Free energy of a mixed-spin Heisenberg cluster on a sawtooth ring of 3 triangles

Quantum spins a, c, e of size 2 and b, d, f of size 1/2 have H = ΣJ S·S′ = a·b + a·f + b·c + c·d + d·e + e·f + 2 (a·c + a·e + c·e). With ħ and Boltzmann's constant 1, bound F = −T ln Z at T = 5.

Bounds are rounded outwards (lower ones down, upper ones up), and the gaps between them come from the printed numbers.

There are 5³ × 2³ = 1000 states. With X = S(S + 1) = 6 and 3/4, the means mₙ of Hⁿ over them are m₁ = 0, m₂ = ΣJ²XX′/3 = (6×(3/4)×6 + 3×4×6²)/3 = 153 and, with four triangles, abc, ace, aef and cde, m₃ = (2/3)ΣΠ(JX) − ΣJ³XX′/6 = (2/3)(3×54 + 1728) − 891/6 = 2223/2. Exact integer traces give the next ones as 287118/5, 1877949/2, 638331237/20, 28724518683/40.

Adding angular momenta, b·(a + c) ≥ −5/2, 2 (a·c + a·e + c·e) ≥ −18, f·(a + e) ≥ −5/2 and d·(c + e) ≥ −5/2, so H ≥ −51/2. Parallel spins give the ceiling 30.

Z/1000 is the mean over the spectrum of φ(x) = exp(−(1/5)x), whose derivatives alternate in sign. A Gauss, Radau or Lobatto rule replaces the spectrum by a few weighted nodes with the same first K moments. It fixes none, one or both of those two ends as nodes, and the others are the roots of an orthogonal polynomial. By Hermite's remainder it overestimates Z if it has a node at −51/2, and otherwise underestimates it.
K = 2: Radau gives (4/21) φ(−51/2) + (17/21) φ(6) ≈ 31.242 + 0.244, so F ≥ −51.787.
   Radau gives (100/117) φ(−51/10) + (17/117) φ(30) ≈ 2.370 + 0.0004, so F ≤ −38.854.
K = 3: Lobatto gives 0.096060 φ(−51/2) + 0.80377 φ(−47/68) + 0.10017 φ(30) ≈ 15.76 + 0.92 + 0.0002, so F ≥ −48.610.
   Gauss, from the roots of 34x² − 247x − 5202, gives 0.6409 φ(−9.259) + 0.3591 φ(16.52) ≈ 4.0834 + 0.0132, so F ≤ −41.589.
K = 4: Radau, from the roots of 22100x² − 300543x − 2541342, gives 0.04309 φ(−51/2) + 0.6914 φ(−5.898) + 0.2655 φ(19.50) ≈ 7.068 + 2.249 + 0.005, so F ≥ −45.701.
   Radau, from the roots of 59960x² + 140850x − 6234027, gives 0.500422 φ(−11.4385) + 0.4430 φ(9.089) + 0.05658 φ(30) ≈ 4.930 + 0.072 + 0.0001, so F ≤ −42.588.
K = 5: Lobatto, from the roots of x² − 3.333x − 107.9, gives 0.02158 φ(−51/2) + 0.5791 φ(−8.854) + 0.3537 φ(12.19) + 0.04560 φ(30) ≈ 3.540 + 3.403 + 0.031 + 0.0001, so F ≥ −44.250.
   Gauss, from the roots of x³ − 13.56x² − 276.8x + 963.2, gives 0.37996 φ(−13.124) + 0.47065 φ(3.114) + 0.14939 φ(23.57) ≈ 5.2441 + 0.2525 + 0.0013, so F ≤ −43.060.
K = 6: Radau, from the roots of x³ − 20.1606x² − 187.047x + 1722.21, gives 0.01081353 φ(−51/2) + 0.4702020 φ(−11.0150) + 0.4010359 φ(6.28039) + 0.1179486 φ(24.8952) ≈ 1.774 + 4.256 + 0.114 + 0.001, so F ≥ −43.617.
   Radau, from the roots of x³ − 1.63376x² − 248.791x − 276.779, gives 0.289549 φ(−14.3547) + 0.46194 φ(−1.127) + 0.21564 φ(17.12) + 0.032872 φ(30) ≈ 5.1116 + 0.5787 + 0.0070 + 0.0001, so F ≤ −43.238.

Twenty traces took 0.3 s. Gaps are relative to −T ln 1000 − F, which is 8.79 at the last row's midpoint, and K = 11 is skipped.
K | F ≥ | F ≤ | gap
6 | −43.617 | −43.238 | 4.3%
7 | −43.413 | −43.303 | 1.3%
8 | −43.353 | −43.323 | 0.34%
9 | −43.3359 | −43.3293 | 0.075%
10 | −43.3326 | −43.3309 | 0.019%
12 | −43.331397 | −43.331339 | 0.00066%
13 | −43.3313589 | −43.3313503 | 9.8×10⁻⁵%
For the lower bound at K = 6, the bond-by-bond floor −45 gives −45.007, and the floor −20.56 from a certified diagonalization gives −43.471.

The susceptibility has χT = tr M²e^(−H/T)/Z, with M = ΣSᶻ. The same rules bound that trace, on the spectrum weighted by M², and it is divided by the opposite bound on Z. The mean of M² over all states is ΣX/3 = 27/4, that of M²H is (2/9)ΣJXX′ = 54, and higher powers of H give 5901/4, 1153083/40, 7660479/10, 755739573/40. With K = 12:
T | F ≥ | F ≤ | χT ≥ | χT ≤
20 | −141.486 | −141.485 | 4.616 | 4.617
10 | −74.816 | −74.815 | 3.408 | 3.409
5 | −43.332 | −43.331 | 2.271 | 2.272
5/2 | −29.25 | −29.22 | 1.40 | 1.44
5/4 | −24.41 | −23.38 | 0.33 | 3.07